Is there a gap in a qutrit chain with the moves 01 ↔ 02 and 11 ↔ 21 ↔ 22?

Each site of an infinite chain has the states |0⟩, |1⟩, |2⟩, and H = Σhᵢ, where hᵢ acts on 2 consecutive sites as P₁ + P₂, with orthogonal projectors on
P₁: |01⟩ − 2|02⟩
P₂: |11⟩ − 3|21⟩ − |22⟩
Bound Δ, the infimum of the positive spectrum over all finite defects and domain walls between zero-energy states.

All bounds are rounded outwards (lower ones down, upper ones up). The percentage width comes from the printed bounds.

The moves conserve the count N(1) + N(2). Up to period 3, the repeating pattern on which no term acts is 0.

Upper bounds. H maps a finite defect in such patterns only to other shapes and positions of it, and any positive level among these is at least Δ. A search of hundreds of defects for low levels gave these examples:
- …000 1 000… and …000 2 000… form a closed class, which stays in place. On it 5H = [[1,−2], [−2,4]]. Here there is 1 zero mode, and the next level is 1.
- …000 11 000…, …000 21 000…, …000 22 000… and …000 12 000… form a closed class, which stays in place. On it 55H = [[16,−37,−5,0], [−37,89,15,0], [−5,15,49,−22], [0,0,−22,11]]. Here there is 1 zero mode, and the next level is (55 − √2915)/55 ≤ 0.01836.
- …000 1111 000… belongs to a closed class of 16 shapes, which stays in place. Here there is 1 zero mode, and the next level is at most 0.0141138, a root of 6655x⁴ − 26620x³ + 33407x² − 13574x + 185.

On 3 sites, h₁+h₂ splits the strings on which it acts into connected classes:
001 002 (and 3 more with this spectrum): [[1,−2], [−2,4]]/5, eigenvalues 0, 1
011 012 021 022: [[16,0,−37,−5], [0,11,0,−22], [−37,0,89,15], [−5,−22,15,49]]/55, characteristic polynomial x(x − 1)(55x² − 110x + 2), eigenvalues 0, (55 − √2915)/55, 1, (55 + √2915)/55
110 210 220: [[1,−3,−1], [−3,9,3], [−1,3,1]]/11, eigenvalues 0 (×2), 1
111 112 121 122 211 212 221 222: [[2,0,−3,−1,−3,0,−1,0], [0,1,0,0,0,−3,0,−1], [−3,0,9,3,0,0,0,0], [−1,0,3,1,0,0,0,0], [−3,0,0,0,10,0,0,−1], [0,−3,0,0,0,9,0,3], [−1,0,0,0,0,0,10,3], [0,−1,0,0,−1,3,3,2]]/11, eigenvalues 0 (×4), 10/11 (×2), 12/11 (×2)

A short certificate, checked exactly, is M = {h₁,h₂} + ΣᵢΣ_P aᵢ(P) Pᵢ ≥ 0, where h = ΣP:
projector | a₁, a₂ | 1 − Σa
P₁ | 0.986, 0.001 | 0.013
P₂ | 0.009, 0.978 | 0.013
The anticommutators have total weight 1 at distance 1, as in H², and farther terms commute and have products ≥ 0. So the translates of M add up to at most H² − 0.013H, and Δ ≥ 0.013.

Lower bounds. Let εₘ be the least nonzero level of m consecutive terms with open ends. Terms more than 1 apart commute, so their products are ≥ 0, and ‖h‖ ≤ 1. Squaring the block and adding its translates, as Knabe did, then gives Δ ≥ (mεₘ − 1)/(m − 1), which no length below makes positive. More flexibly, a semidefinite program makes Σᵢⱼhᵢhⱼ/(m − |i − j|) − γΣhᵢ/m + Y⊗1 − 1⊗Y ≥ 0 on the block, where Y acts on the excited states of m − 1 terms, within each class of strings that they connect. Over all translates Y cancels and only distant products are missing, so H² ≥ γH and Δ ≥ γ.
m | largest matrix | εₘ ≥ | in the class of | unknowns in Y | γ | seconds
2 | 8 | 0.0183 | 011 | 2 | 0.0141134 | 0.02
3 | 16 | 0.0141 | 0111 | – | not run | <0.01
4 | 32 | 0.0141 | 01111 | – | not run | 0.02
5 | 64 | 0.0141 | 011111 | – | not run | 0.05
6 | 128 | 0.0141 | 0111111 | – | not run | 0.1
7 | 256 | 0.0141 | 00111111 | – | not run | 0.5

What mattered at m = 2. Each version of that inequality is limited by a worst block state (uncertified), whose products at distance 0, 1, … add up to about the best γ, in units of its energy.
version | % of its energy in the leading parts of h | products by distance | γ
Y = 0 | P₁: 50, P₂: 50 | 1.000, −1.963 | none
full | P₂: 50, P₁: 50 | 1.0000, −0.9859 | 0.0141134

So 0.0141134 ≤ Δ ≤ 0.0141138, a width of 0.0028% of the upper bound.